Building Bazley's bound for ¹Σ⁺, ³Σ⁺ and ³Π in He₂H₂⁴⁺ (line with spacings R, 2R/3 and R, R = 1.5 bohr)

Two electrons move in the continuum around fixed nuclei: He(1), He(2), H(1) and H(2) lie on a line in that order, with spacings R, 2R/3 and R, where R = 1.5. In atomic units Ĥ = h₁ + h₂ + 1/r₁₂, with h = −∇²/2 − 2/r_He(1) − 2/r_He(2) − 1/r_H(1) − 1/r_H(2). Energies omit the nuclear repulsion, 2/1 + 1/1.5 + 4/1.5 + 2·2/2.5 + 2/4 ≈ 7.433. The point group is C∞v, of whose rotations about the z axis only multiples of 45° are used to sort the states. In each of the sectors ¹Σ⁺ (totally symmetric), ³Σ⁺ and ³Π (transforming like x), the levels are E₀ ≤ E₁ ≤ …, with each multiplet counted once. Which configurations carry the lower bound on E₀?

Bounds are rounded outwards (lower ones down, upper ones up). Gaps and percentages come from the printed numbers.

The states of h below −0.82 are counted by the eigenvalues above 1 of its Birman–Schwinger kernel. Expanding that in 2024 Sturmians, with a bound on the rest, shows that eigenvalue number 32 is at most 0.98, so there are only 31: 11×σ + 6×π + 3×δ + φ. Gaussian orbitals |i⟩ approximate those, and 5×σ + 3×π + δ more, marked °, allow for correlation. Bounds on their residuals prove h ≥ Σ eᵢ|i⟩⟨i| − 0.82(1 − P), where P projects on all 44. These are the main ones used below, with their radius about the centre of charge, their mean inverse distance from each kind of centre (which shows where they sit) and their e:

orbital | √⟨r²⟩ | ⟨1/r_He(1)⟩ | ⟨1/r_He(2)⟩ | ⟨1/r_H(1)⟩ | ⟨1/r_H(2)⟩ | e
1σ | 0.916 | 0.84 | 1.92 | 0.96 | 0.39 | −4.782
2σ | 1.59 | 1.79 | 0.88 | 0.67 | 0.32 | −3.813
3σ | 1.79 | 0.54 | 0.87 | 1.10 | 0.82 | −2.778
1π | 1.67 | 0.58 | 0.78 | 0.62 | 0.36 | −2.409
4σ | 2.2 | 0.59 | 0.63 | 0.65 | 0.41 | −1.926
5σ | 2.5 | 0.42 | 0.59 | 0.61 | 0.85 | −1.893
2π | 2.3 | 0.54 | 0.52 | 0.53 | 0.40 | −1.761
6σ | 3.1 | 0.60 | 0.47 | 0.36 | 0.35 | −1.532
3π | 3.2 | 0.36 | 0.46 | 0.40 | 0.34 | −1.359
9σ | 4.5 | 0.27 | 0.32 | 0.35 | 0.36 | −1.014
6π | 5.4 | 0.24 | 0.29 | 0.26 | 0.22 | −0.843
13σ° | 2.7 | 0.71 | 0.90 | 0.81 | 0.36 | −0.448
14σ° | 2.7 | 0.56 | 0.91 | 0.97 | 0.47 | −0.347
9π° | 2.9 | 0.49 | 1.08 | 0.64 | 0.34 | −0.205

Without repulsion a configuration has its bare energy, the sum of its e. A state with an electron outside P is only known to lie above −4.782 − 0.82 = −5.602, a ceiling on every bound from these orbitals. Bazley's projection restores part of the repulsion: by Cauchy–Schwarz, 1/r₁₂ is at least the operator that is (Q r₁₂ Q)⁻¹ on a set Q of configurations and 0 elsewhere, so that replacement lowers every level. A bound is set either by an eigenvalue of the matrix inside Q or by something left outside. Q starts from the lowest configuration. Each later step adds the lowest one outside if that holds the bound down, and otherwise the one that gains most at that step. The first few give a certificate: with their bare energies D on a diagonal and a rounded matrix M ≥ Q r₁₂ Q, completing squares in D + M⁻¹ − x leaves as many negative ones as there are eigenvalues below x. That is done with the exact M⁻¹ and shown rounded, without terms under 0.0005, and rounding M and x can leave it a little below the table's row for the same configurations. The conclusions use each table's last row, and not these short certificates.

¹Σ⁺ has 16·17/2 (σ⊗σ) + 9·10/2 (π⊗π) + 4·5/2 (δ⊗δ) + 1·2/2 (φ⊗φ) = 192 configurations. From above, 256 correlated Gaussians give −8.5089, which leaves 1.0551 to recover from bare (1σ)².

added to Q | its bare energy | bound set by | E₀ ≥ | recovered
(1σ)² | −4.782 − 4.782 = −9.564 | Q's matrix | −8.680 | 83.8%
1σ 3σ | −4.782 − 2.778 = −7.560 | Q's matrix | −8.655 | 86.2%
(2σ)² | −3.813 − 3.813 = −7.626 | Q's matrix | −8.639 | 87.7%
1σ 5σ | −4.782 − 1.893 = −6.675 | Q's matrix | −8.630 | 88.5%
(1π)² | −2.409 − 2.409 = −4.818 | Q's matrix | −8.624 | 89.1%
1σ 13σ° | −4.782 − 0.448 = −5.230 | Q's matrix | −8.620 | 89.5%
(3σ)² | −2.778 − 2.778 = −5.556 | Q's matrix | −8.617 | 89.8%
all 192 |  | Q's matrix | −8.558 | 95.3%

For the first three, with x = −8.641:

rows of M | rows of M⁻¹, to four decimals | diagonal of D + M⁻¹ − x
1.131  −0.292  0.244 | 0.9454  0.1263  −0.1327 | 0.0224
−0.292  1.870  −0.301 | 0.1263  0.5701  0.0970 | 1.6511
0.244  −0.301  1.452 | −0.1327  0.0970  0.7311 | 1.7461

The quadratic form is about 1.746(v₃ − 0.076v₁ + 0.056v₂)² + 1.646(v₂ + 0.081v₁)² + 0.0015v₁². Outside Q nothing is below 1σ 2σ at −8.595, so E₀ ≥ −8.641, against the table's −8.639.

³Σ⁺ has 16·15/2 (σ⊗σ) + 9·8/2 (π⊗π) + 4·3/2 (δ⊗δ) = 162 configurations. From above, 256 correlated Gaussians give −7.9830, which leaves 0.6120 to recover from bare 1σ 2σ.

added to Q | its bare energy | bound set by | E₀ ≥ | recovered
1σ 2σ | −4.782 − 3.813 = −8.595 | Q's matrix | −8.046 | 89.7%
2σ 3σ | −3.813 − 2.778 = −6.591 | Q's matrix | −8.031 | 92.2%
2σ 5σ | −3.813 − 1.893 = −5.706 | Q's matrix | −8.025 | 93.1%
1σ 6σ | −4.782 − 1.532 = −6.314 | Q's matrix | −8.022 | 93.6%
1σ 5σ | −4.782 − 1.893 = −6.675 | Q's matrix | −8.020 | 94.0%
2σ 14σ° | −3.813 − 0.347 = −4.160 | Q's matrix | −8.019 | 94.1%
2σ 9σ | −3.813 − 1.014 = −4.827 | Q's matrix | −8.017 | 94.4%
all 162 |  | Q's matrix | −7.997 | 97.7%

For the first three, with x = −8.026:

rows of M | rows of M⁻¹, to four decimals | diagonal of D + M⁻¹ − x
1.821  −0.411  −0.193 | 0.5760  0.0948  0.0518 | 0.0070
−0.411  2.766  −0.494 | 0.0948  0.3879  0.0688 | 1.8229
−0.193  −0.494  3.053 | 0.0518  0.0688  0.3419 | 2.6619

The quadratic form is about 2.662(v₃ + 0.019v₁ + 0.026v₂)² + 1.821(v₂ + 0.051v₁)² + 0.0012v₁². Outside Q nothing is below 1σ 3σ at −7.560, so E₀ ≥ −8.026, against the table's −8.025.

³Π has 16·9 (σ⊗π) + 9·4 (π⊗δ) + 4·1 (δ⊗φ) = 184 configurations. From above, 256 correlated Gaussians give −6.5830, which leaves 0.6080 to recover from bare 1σ 1π.

added to Q | its bare energy | bound set by | E₀ ≥ | recovered
1σ 1π | −4.782 − 2.409 = −7.191 | Q's matrix | −6.646 | 89.6%
1σ 3π | −4.782 − 1.359 = −6.141 | Q's matrix | −6.635 | 91.4%
2σ 2π | −3.813 − 1.761 = −5.574 | Q's matrix | −6.631 | 92.1%
1π 4σ | −2.409 − 1.926 = −4.335 | Q's matrix | −6.628 | 92.6%
1σ 9π° | −4.782 − 0.205 = −4.987 | Q's matrix | −6.625 | 93.1%
1σ 6π | −4.782 − 0.843 = −5.625 | Q's matrix | −6.621 | 93.8%
3σ 1π | −2.778 − 2.409 = −5.187 | Q's matrix | −6.618 | 94.2%
all 184 |  | Q's matrix | −6.594 | 98.2%

For the first three, with x = −6.632:

rows of M | rows of M⁻¹, to four decimals | diagonal of D + M⁻¹ − x
1.834  −0.426  −0.228 | 0.5681  0.0747  0.0440 | 0.0091
−0.426  3.121  0.201 | 0.0747  0.3318  −0.0191 | 0.8228
−0.228  0.201  2.600 | 0.0440  −0.0191  0.3900 | 1.4480

The quadratic form is about 1.448(v₃ + 0.030v₁ − 0.013v₂)² + 0.823(v₂ + 0.092v₁)² + 0.0009v₁². Outside Q nothing is below 1σ 2π at −6.543, so E₀ ≥ −6.632, against the table's −6.631.

Taking out of the full Q every configuration with an orbital of one symmetry lowers the bounds by:

orbitals | ¹Σ⁺ | ³Σ⁺ | ³Π
σ | 1.006 (to bare (1σ)²) | 0.598 (to bare 1σ 2σ) | 0.597 (to bare 1σ 1π)
π | 0.023 | 0.004 | 0.597 (to bare 1σ 1π)
δ | 0.001 | under 0.001 | 0.006
φ | under 0.001 | unused | under 0.001

The full bounds took 74 s. In the vector that attains each (uncertified), the slack comes from the projected repulsion and from replacing h by e. Those two parts reach from the unrounded bound up to that vector's own true energy, and so need not add up to the gap to the Gaussians' upper bound. That gap is also given relative to the ionization energy (the ion's ground energy, from a separate trial function, less this level's upper bound: −4.778 + 8.508 = 3.730 for ¹Σ⁺, −4.778 + 7.983 = 3.205 for ³Σ⁺, −4.778 + 6.583 = 1.805 for ³Π).

sector | leading weights | true − projected repulsion | ⟨h₁ + h₂⟩ − bare | gap
¹Σ⁺ | (1σ)² 0.936, 1σ 2σ 0.033, 1σ 3σ 0.012 | 0.9535 − 0.9044 = 0.0491 | 0.0083 | 0.0491 (1.3%)
³Σ⁺ | 1σ 2σ 0.993, 2σ 3σ 0.0037, 1σ 6σ 0.00061 | 0.5877 − 0.5824 = 0.0053 | 0.0089 | 0.0140 (0.44%)
³Π | 1σ 1π 0.976, 1σ 3π 0.015, 2σ 2π 0.0016 | 0.5731 − 0.5667 = 0.0064 | 0.0051 | 0.0110 (0.61%)